Building the Kantorovich potential of three atoms on 7 sites of a square lattice

A finite lattice model has three atoms, at most one per site. The sites are A (0,0), B (1,0), C (0,1), D (1,1), E (2,1), F (1,2), G (2,2):

  A B
  C D E
    F G

The soft-core pair energy 100/(1 + r⁶/8) is rounded to w = 89, 50, 11, 6, 2 at squared distances r² = 1, 2, 4, 5, 8. The mean occupations are ρ = A 0.2, B 0.2, C 0.4, D 0.5, E 0.3, F 0.9, G 0.5. A plan is a mixture of configurations (lists of occupied sites) with these means, and V is the least mean repulsion of any plan. No quantum state with these occupations has less.

The pair energies are
   B  C  D  E  F  G
A 89 89 50  6  6  2
B    50 89 50 11  6
C       89 11 50  6
D          89 89 50
E             50 89
F                89

Given any potential u on the sites, call a configuration's repulsion minus its sum of u its net energy. If c is the lowest of the 35 net energies, averaging gives V ≥ c + Σ u_i ρ_i. Start from the potential of ρ less the one unit of charge nearest the site (its own first), rounded: u = A 23, B 43, C 70, D 151, E 87, F 119, G 91. The lowest are AEF, CDG, with c = 62 − 23 − 87 − 119 = −167, so V ≥ −167 + 295.4 = 128.4.

If every lowest configuration has at most k atoms in a set S, but ρ(S) > k, raising u on S by δ gains δ(ρ(S) − k), until a fuller configuration ties. Each step scans many sets for an S with a large gain. It lists the configurations that are lowest, then one that ties with them soonest and its present net energy.
1. S = BDF has ρ = 1.6 but gets 1 from AEF, CDG. ADF has 2 there, at 145 − 23 − 151 − 119 = −148, so δ = 19. Now u = (23, 62, 70, 170, 87, 138, 91), c = −186, V ≥ 139.8.
2. S = DEFG has ρ = 2.2 but gets 2 from ADF, AEF, CDG. DFG has 3 there, at 228 − 170 − 138 − 91 = −171, so δ = 15. Now u = (23, 62, 70, 185, 102, 153, 106), c = −216, V ≥ 142.8.
3. S = CF has ρ = 1.3 but gets 1 from ADF, AEF, CDG, DFG. CEF has 2 there, at 111 − 70 − 102 − 153 = −214, so δ = 2. Now u = (23, 62, 72, 185, 102, 155, 106), c = −218, V ≥ 143.4.
4. S = B has ρ = 0.2 but gets none from ADF, AEF, CDG, CEF, DFG. BFG has 1 there, at 106 − 62 − 155 − 106 = −217, so δ = 1. Now u = (23, 63, 72, 185, 102, 155, 106), c = −218, V ≥ 143.6.

The lowest configurations can now be mixed into ρ, and such a plan attains the bound:
probability | configuration | repulsion | sum of u
0.3 | CEF | 11 + 50 + 50 = 111 | 329
0.2 | ADF | 50 + 6 + 89 = 145 | 363
0.2 | BFG | 11 + 6 + 89 = 106 | 324
0.2 | DFG | 89 + 50 + 89 = 228 | 446
0.1 | CDG | 89 + 6 + 50 = 145 | 363
Hence V = 0.3·111 + 0.2·145 + 0.2·106 + 0.2·228 + 0.1·145 = 143.6, which is 63.32 below the mean field, Σ_{i<j} w_ij ρ_i ρ_j = 206.92. Relative to that 63.32, the gap was 24% initially, 6.0% after step 1, 1.3% after step 2 and 0.32% after step 3.

Since c doesn't depend on ρ, the same u is a tangent bound for every other density:
charge moved | tangent bound | exact | an optimal plan
0.1 from B to D | 143.6 + 0.1·122 = 155.8 | 155.8 | 0.3 CEF + 0.3 DFG + 0.2 ADF + 0.1 BFG + 0.1 CDG
0.1 from C to G | 143.6 + 0.1·34 = 147 | 147 | 0.3 DFG + 0.2 BFG + 0.2 CEF + 0.1 ADF + 0.1 AEF + 0.1 CDG
0.2 from E to C | 143.6 − 0.2·30 = 137.6 | 150.4 | 0.4 CFG + 0.2 ADF + 0.2 BDF + 0.1 CDG + 0.1 CEF
0.5 from D to G | 143.6 − 0.5·79 = 104.1 | 140.3 | 0.3 CFG + 0.2 AFG + 0.2 BFG + 0.2 EFG + 0.1 CEG